Certified correlations of the spin-½ XYZ chain with a field along x

Each site n ∈ ℤ has a spin Sₙ of length ½ (ħ = 1), and

H = Σₙ [−SˣₙSˣₙ₊₁ − 0.75 SʸₙSʸₙ₊₁ − 0.4 SᶻₙSᶻₙ₊₁ − 0.5 Sˣₙ].

Bound the mean of O = SˣₙSˣₙ₊₂, averaged over n, in every ground state, and then other correlations.

Bounds are rounded outwards (lower ones down, upper ones up). Widths come from the printed bounds.

The spectrum of O runs from −0.25 to 0.25. A matrix-product state of bond dimension χ = 8 has energy at most U = −0.50404 per site. A ground state of H is a trial state for H + tΣₙO, so if that operator's energy is at least L(t), then t⟨O⟩ ≥ L(t) − U.

For t = 0.25, that operator is the sum of the translates of

K = −0.5 Sˣ₁Sˣ₂ − 0.5 Sˣ₂Sˣ₃ − 0.375 Sʸ₁Sʸ₂ − 0.375 Sʸ₂Sʸ₃ − 0.2 Sᶻ₁Sᶻ₂ − 0.2 Sᶻ₂Sᶻ₃ + 0.08 Sˣ₁ − 0.66 Sˣ₂ + 0.08 Sˣ₃ + 0.25 Sˣ₁Sˣ₃.

The lowest of the 8 levels of K is −0.4440. So ⟨O⟩ ≥ (−0.444 + 0.50404)/0.25 ≥ 0.240.

Averaged over translations, any state's density matrix on S₁…S₆ has equal marginals on its first and last five spins. Minimizing the energy over all such matrices, at round values of t picked with hindsight from the optimization below, gives:

t | L(t) | ⟨O⟩
−0.1 | −0.528659 | ≤ 0.24619
−0.05 | −0.516346 | ≤ 0.24612
−0.02 | −0.5089672 | ≤ 0.24636
0.02 | −0.4991419 | ≥ 0.24490
0.05 | −0.491784 | ≥ 0.24512
0.1 | −0.479542 | ≥ 0.24498

With t optimized for each side (in places only coarsely), and shown rounded, the interval closes as follows. Each row rests on separate certificates, which are not printed. Widths are fractions of the operator's spectral range.

cluster | L(0) | best t found (lower, upper) | ⟨O⟩ | width | time
S₁S₂S₃ | −0.5054 | 0.313, −1.4 | 0.2407 to 0.2491 | 1.7% | 0.03 s
S₁…S₄ | −0.50430 | 0.178, −0.29 | 0.2426 to 0.2473 | 0.94% | 0.03 s
S₁…S₅ | −0.504096 | 0.095, −0.12 | 0.2444 to 0.2466 | 0.44% | 0.06 s
S₁…S₆ | −0.504053 | 0.049, −0.057 | 0.24513 to 0.24612 | 0.20% | 0.8 s

Without any U, S₁…S₆ allows −0.25 to 0.25; with U = −0.49999 (χ = 1), 0.232 to 0.25.

The same method bounds other means. The last two columns, from the density matrix that gives L(0) and from the trial state, are uncertified.

operator | spectral range | proved on S₁…S₆ | width | at L(0) | trial state
SˣₙSˣₙ₊₁ | 0.5 | 0.24738 to 0.24794 | 0.11% | 0.24767 | 0.24771
SʸₙSʸₙ₊₁ | 0.5 | 0.0222 to 0.0249 | 0.54% | 0.0235 | 0.0234
SᶻₙSᶻₙ₊₁ | 0.5 | −0.0239 to −0.0213 | 0.52% | −0.0226 | −0.0225
Sˣₙ | 1 | 0.4949 to 0.4961 | 0.12% | 0.4955 | 0.4956
SˣₙSˣₙ₊₂ | 0.5 | 0.24513 to 0.24612 | 0.20% | 0.24564 | 0.24568
SᶻₙSᶻₙ₊₂ | 0.5 | −0.0046 to −0.0025 | 0.42% | −0.0035 | −0.0034
SʸₙSʸₙ₊₂ | 0.5 | 0.0049 to 0.0074 | 0.50% | 0.0061 | 0.0057
SᶻₙSᶻₙ₊₃ | 0.5 | −0.0027 to 0.0004 | 0.62% | −0.0012 | −0.0006
SʸₙSʸₙ₊₃ | 0.5 | 0.0011 to 0.0046 | 0.70% | 0.0029 | 0.0015

These averages over n have consequences. The term −0.4 SᶻₙSᶻₙ₊₁ has a positive mean energy, at least 0.0085. The sign of ⟨SᶻₙSᶻₙ₊₃⟩ stays open.